Two-sided bounds on the three lowest ³S levels of the two-electron ion with Z = 1.1

Two electrons move in continuous space around a fixed nucleus of charge 1.1. In atomic units,
H = p₁²/2 + p₂²/2 − 1.1/r₁ − 1.1/r₂ + 1/r₁₂.
The ³S sector has L = 0, even parity and antisymmetry in the positions of 1 and 2. Its continuum starts at E∞ = −0.605, the 1s energy of the one-electron ion. Enclose its lowest levels E₁ ≤ E₂ ≤ E₃, relative to the binding energies Bₖ = E∞ − Eₖ.

Bounds and the final ranges are rounded outwards (lower ends down, upper ends up). Gaps, shortfalls and percentages come from the printed numbers, unless stated otherwise.

Dropping the repulsion. Removing the positive term 1/r₁₂ lowers every level and leaves the hydrogenic energies −0.605/n₁² − 0.605/n₂², of which those with both particles above 1s lie in the continuum. So E₁ ≥ −0.756250 (1s2s), E₂ ≥ −0.672223 (1s3s), E₃ ≥ −0.642813 (1s4s) and E₄ ≥ −0.629200 (1s5s). These products are antisymmetrized. The radial functions begin 1s ∝ exp(−1.1r), 2s ∝ (1 − 0.55r) exp(−0.55r), 3s ∝ (1 − 0.733r + 0.0896r²) exp(−0.3667r), 4s ∝ (1 − 0.825r + 0.151r² − 0.00693r³) exp(−0.275r) and 5s ∝ (1 − 0.88r + 0.1936r² − 0.0142r³ + 3.12e-4r⁴) exp(−0.22r).

Bazley's projection. Part of the repulsion can be put back: summed over the lowest j of these states, Cauchy–Schwarz gives 1/r₁₂ ≥ Σ |m⟩(D⁻¹)ₘₙ⟨n| with Dₘₙ = ⟨m|r₁₂|n⟩. For 1s2s, 1s3s, 1s4s and 1s5s,
D ≈ [5.69, −1.61, −0.675, −0.407; −1.61, 12.4, −3.42, −1.40; −0.675, −3.42, 21.9, −5.80; −0.407, −1.40, −5.80, 34.1],
D⁻¹ ≈ [0.185, 0.0278, 0.0115, 0.00530; 0.0278, 0.0896, 0.0167, 0.00685; 0.0115, 0.0167, 0.0511, 0.00952; 0.00530, 0.00685, 0.00952, 0.0313],
whose diagonal keeps 89%, 87%, 84% and 78% of their mean repulsions 0.207, 0.103, 0.0608 and 0.0400. Adding such a matrix, unrounded, to the j energies and diagonalizing gives the bounds below, for some of the j tried. States left out keep their energies, and are named in brackets where they set a bound.
j | up to | E₁ ≥ | E₂ ≥ | E₃ ≥ | E₄ ≥
1 | 1s2s | −0.672223 (1s3s) | −0.642813 (1s4s) | −0.629200 (1s5s) | −0.621806 (1s6s)
2 | 1s3s | −0.642813 (1s4s) | −0.629200 (1s5s) | −0.621806 (1s6s) | −0.617347 (1s7s)
3 | 1s4s | −0.629200 (1s5s) | −0.621806 (1s6s) | −0.617347 (1s7s) | −0.614454 (1s8s)
4 | 1s5s | −0.621806 (1s6s) | −0.617347 (1s7s) | −0.614454 (1s8s) | −0.612470 (1s9s)
5 | 1s6s | −0.617347 (1s7s) | −0.614454 (1s8s) | −0.612470 (1s9s) | −0.611050 (1s10s)
23 | 1s24s | −0.608697 | −0.606060 | −0.605968 (1s25s) | −0.605895 (1s26s)
33 | 1s34s | −0.608697 | −0.606060 | −0.605497 | −0.605494 (1s35s)
34 | 1s35s | −0.608697 | −0.606060 | −0.605497 | −0.605467 (1s36s)
39 | 1s40s | −0.608697 | −0.606060 | −0.605497 | −0.605360 (1s41s)
43 | 1s44s | −0.608697 | −0.606060 | −0.605497 | −0.605299 (1s45s)
44 | 1s45s | −0.608697 | −0.606060 | −0.605497 | −0.605287
60 | 1s61s | −0.608697 | −0.606060 | −0.605497 | −0.605287

Temple and Lehmann. Take the bound on E₄ as ρ = −0.605287. No level lies between E₃ and ρ, so (H − E₃)(H + 0.605287) ≥ 0. Any ψ with ⟨H⟩ < −0.605287 and variance σ² then gives E₃ ≥ ⟨H⟩ − σ²/(−0.605287 − ⟨H⟩). Temple's bound uses the third Rayleigh–Ritz function, and Lehmann's the function that maximizes the right-hand side, among
ψ = P(Ω) exp(−1.1r₁ − 0.022r₂) + P(Ω − 1) exp(−1.1r₁ − 0.24r₂) + P(Ω − 2) exp(−1.4r₁ − 0.34r₂) − (1 ↔ 2),
where each P(n) is any polynomial of degree n in r₁, r₂, r₁₂ (absent for n < 0). For φ = exp(−1.1r₁ − 0.022r₂), with θᵢ the angle at particle i,
Hφ/φ ≈ −0.605242 − 1.078/r₂ + 1/r₁₂,
[H, r₁₂]φ/φ ≈ −2/r₁₂ + 1.1 cos θ₁ + 0.022 cos θ₂,
so a factor 1 + 0.5r₁₂ cancels φ's pole at r₁₂ = 0. In ψ the exchange term adds a node there, which changes that factor to 1 + 0.25r₁₂. The table gives the Ritz upper bound, that function's variance, the two lower bounds, and the gap from Lehmann to Ritz.
Ω | terms | Ritz | σ² | Temple | Lehmann | gap/B₃ | seconds
1 | 5 | −0.56553 | 0.0234 | – | – | – | 0.03
2 | 15 | −0.60544 | 1.08e-6 | −0.6125 | −0.60567 | 0.48 | 0.07
3 | 34 | −0.605475 | 3.89e-7 | −0.6076 | −0.605502 | 0.056 | 0.1
4 | 65 | −0.605480 | 2.12e-8 | −0.60559 | −0.605492 | 0.025 | 0.4
5 | 111 | −0.6054804 | 3.66e-9 | −0.605500 | −0.6054858 | 0.011 | 0.9
6 | 175 | −0.60548047 | 1.93e-9 | −0.6054905 | −0.6054822 | 0.0036 | 2
7 | 260 | −0.60548047 | 3.40e-10 | −0.6054823 | −0.60548089 | 8.7e-4 | 6
Up to Ω = 1 the Ritz value exceeds −0.605287, so no lower bound is given. Interval arithmetic certifies −0.60548089 ≤ E₃ ≤ −0.60548047, and the upper bound gives the scale B₃ ≈ 0.0004805.

A certificate of 10 terms:
ψ = (r₂ − 0.043r₂² + 0.00033r₂³) exp(−1.1r₁ − 0.022r₂) + (2.1r₁ + 1.1r₁₂ + 0.57r₂² − 0.67r₁r₂ − 0.29r₁² + 0.65r₁r₁₂) exp(−1.1r₁ − 0.24r₂) + (1.8r₂) exp(−1.4r₁ − 0.34r₂) − (1 ↔ 2)
has ⟨H⟩ ≈ −0.6053857 and σ² ≈ 1.28e-8. Subtracting 1.28e-8/0.0000987 gives E₃ ≥ −0.605516, which is 0.074 B₃ short of the upper bound. Refitting without each term in turn, with unrounded coefficients, multiplies the shortfall by 2.6, 4.6, 8.4, 1.3, 1.5, 1.2, 1.5, 1.2, 1.5, 1.2. With so few terms the bound is still weaker than Bazley's −0.605497.

Uncertified moments of three trial functions for E₃, where a cusp is the mean logarithmic slope of ψ at contact:
function | Ritz, Ω = 2 | Lehmann, Ω = 2 | Ritz, Ω = 7
⟨r₁⟩ = ⟨r₂⟩ | 104.1 | 98.26 | 78.76
⟨r₁₂⟩ | 206.8 | 195.2 | 156.2
⟨1/r₁₂⟩ | 0.006321 | 0.005652 | 0.009097
cusp in r₁ (Kato's value: −1.1) | −1.100 | −1.100 | −1.100

Level 2. The lower bound on E₃, rounded down, now serves as ρ = −0.605481, with
ψ = P(Ω) exp(−1.1r₁ − 0.03r₂) + P(Ω − 1) exp(−1.1r₁ − 0.1r₂) + P(Ω − 2) exp(−1.4r₁ − 0.44r₂) − (1 ↔ 2). Its first term has Hφ/φ ≈ −0.60545 − 1.07/r₂ + 1/r₁₂.
Ω | terms | Ritz | σ² | Temple | Lehmann | gap/B₂ | seconds
1 | 5 | −0.605888 | 1.83e-5 | −0.651 | −0.60663 | 0.73 | 0.03
2 | 15 | −0.606002 | 8.88e-6 | −0.624 | −0.606028 | 0.026 | 0.06
3 | 34 | −0.6060087 | 3.13e-6 | −0.6120 | −0.6060118 | 0.0031 | 0.1
4 | 65 | −0.6060097 | 3.40e-7 | −0.60666 | −0.6060114 | 0.0017 | 0.4
5 | 111 | −0.6060098 | 2.19e-8 | −0.606052 | −0.6060113 | 0.0015 | 0.9
6 | 175 | −0.60600981 | 1.61e-9 | −0.6060129 | −0.60601054 | 7.2e-4 | 2
7 | 260 | −0.60600981 | 2.56e-10 | −0.60601030 | −0.60601005 | 2.4e-4 | 6
At Ω = 2, by the unrounded values, Lehmann gives up about 3.7e-4 in ⟨H⟩ to cut σ² from 8.88e-6 to 5.91e-8. So −0.60601005 ≤ E₂ ≤ −0.60600981, and the upper bound gives the scale B₂ ≈ 0.001010.

A certificate of 9 terms:
ψ = (1 − 0.039r₂ − 0.0002r₁₂ + 0.00036r₂² + 0.0000044r₂r₁₂ + 0.0000014r₂³ − 0.000000000051r₁r₂²) exp(−1.1r₁ − 0.03r₂) + (−1 − 0.032r₂) exp(−1.1r₁ − 0.1r₂) − (1 ↔ 2)
has ⟨H⟩ ≈ −0.60561895 and σ² ≈ 5.574e-8. Subtracting 5.574e-8/0.00013795 gives E₂ ≥ −0.606024, which is 0.014 B₂ short of the upper bound. Refitted without each term in turn, the shortfall grows by factors of 1.9, 2.1, 2.1, 1.6, 2.8, 1.5, 1.0, 1.9, 1.6.

Lehmann's bound on E₂ at Ω = 5, with other proved values of ρ, each rounded down, and its shortfall from the upper bound −0.60600981:
level that ρ bounds, and how | ρ | E₂ ≥ | shortfall/B₂
E₃, Bazley, j = 23 | −0.605968 | −0.60619 | 0.18
E₃, Bazley, j = 60 | −0.605497 | −0.6060213 | 0.011
E₃, as above | −0.605481 | −0.6060113 | 0.0015

Level 1. The lower bound on E₂, rounded down, now serves as ρ = −0.60602, with
ψ = P(Ω) exp(−1.1r₁ − 0.098r₂) + P(Ω − 1) exp(−1.1r₁ − 0.22r₂) + P(Ω − 2) exp(−1.4r₁ − 0.99r₂) − (1 ↔ 2). Its first term has Hφ/φ ≈ −0.609802 − 1.002/r₂ + 1/r₁₂.
Ω | terms | Ritz | σ² | Temple | Lehmann | gap/B₁ | seconds
0 | 1 | −0.6050 | 0.00195 | – | – | – | 0.01
1 | 5 | −0.6083 | 4.18e-5 | −0.627 | −0.6139 | 1.7 | 0.03
2 | 15 | −0.60834 | 7.71e-6 | −0.6117 | −0.60923 | 0.27 | 0.07
3 | 34 | −0.6083486 | 2.83e-7 | −0.60848 | −0.608412 | 0.019 | 0.2
4 | 65 | −0.60834867 | 1.55e-8 | −0.6083554 | −0.6083529 | 0.0013 | 0.4
5 | 111 | −0.60834867 | 8.39e-10 | −0.60834904 | −0.60834889 | 6.6e-5 | 1
6 | 175 | −0.608348679 | 7.12e-11 | −0.608348710 | −0.608348696 | 5.1e-6 | 2
7 | 260 | −0.6083486791 | 1.54e-11 | −0.6083486858 | −0.6083486828 | 1.1e-6 | 5
Up to Ω = 0 the Ritz value exceeds −0.60602, so no lower bound is given. At Ω = 2, by the unrounded values, Lehmann gives up about 8.9e-4 in ⟨H⟩ to cut σ² from 7.71e-6 to 2.54e-6. So −0.6083486828 ≤ E₁ ≤ −0.6083486791, and the upper bound gives the scale B₁ ≈ 0.003349.

A certificate of 8 terms:
ψ = (r₂ + 0.55r₁₂ − 0.014r₂r₁₂) exp(−1.1r₁ − 0.098r₂) + (0.75r₂ − 0.27r₁r₂ + 0.27r₁r₁₂ − 0.05r₁₂²) exp(−1.1r₁ − 0.22r₂) + (−2.1r₂) exp(−1.4r₁ − 0.99r₂) − (1 ↔ 2)
has ⟨H⟩ ≈ −0.608309 and σ² ≈ 2.34e-6. Subtracting 2.34e-6/0.002289 gives E₁ ≥ −0.60934, which is 0.30 B₁ short of the upper bound. Refitted without each term in turn, the shortfall grows by factors of 56, 3.0, 2.6, 1.6, 5.4, 5.4, 1.9, 3.4. With so few terms the bound is still weaker than Bazley's −0.608697.

What mattered for E₁. With the space at Ω = 5 restricted in one way at a time, the unrounded bounds lie this far from the unrounded Ritz value at Ω = 7, in units of B₁:
restriction | terms | Ritz above | Lehmann below
full space | 111 | 3.1e-8 | 6.2e-5
without exp(−1.1r₁ − 0.22r₂) | 76 | 5.4e-5 | 0.016
without exp(−1.4r₁ − 0.99r₂) | 91 | 4.5e-6 | 0.0054
no r₁₂ in P | 46 | 0.024 | 0.17
even powers of r₁₂ in P | 69 | 6.8e-4 | 0.022
P linear in r₁₂ | 77 | 8.0e-5 | 0.016
P quadratic in r₁₂ | 96 | 6.9e-7 | 8.4e-4
exact cusps for each exponential | 68 | 3.3e-4 | 0.027

Bazley's slack. At j = 60, with an eigenvector of about 0.688 1s3s − 0.559 1s4s − 0.372 1s2s + 0.27 1s5s + …, the bound E₁ ≥ −0.608697 falls short of the best upper bound by 0.10 B₁. By the unrounded bounds, adding the single state 2s3s recovers 0.35% of the shortfall and 2p3p 41%. These gains needn't add, and these states together recover 42%.

What follows. Far out, the outer electron feels −0.1/r, so B = 0.005/ν² defines an effective quantum number ν. One unit of energy is about 27.211 eV, and the approximate values come from the lower ends. The last 3 columns show how far each lower bound falls short of the best upper one, divided by that level's scale.
k | Bₖ | ≈ Bₖ in eV | ν | no repulsion | Bazley | Lehmann
1 | 0.0033486791 to 0.0033486828 | 0.0911 | 1.221 to 1.222 | 44 | 0.10 | 1.1e-6
2 | 0.00100981 to 0.00101005 | 0.0275 | 2.224 to 2.226 | 66 | 0.050 | 2.4e-4
3 | 0.00048047 to 0.00048089 | 0.0131 | 3.224 to 3.226 | 78 | 0.034 | 8.7e-4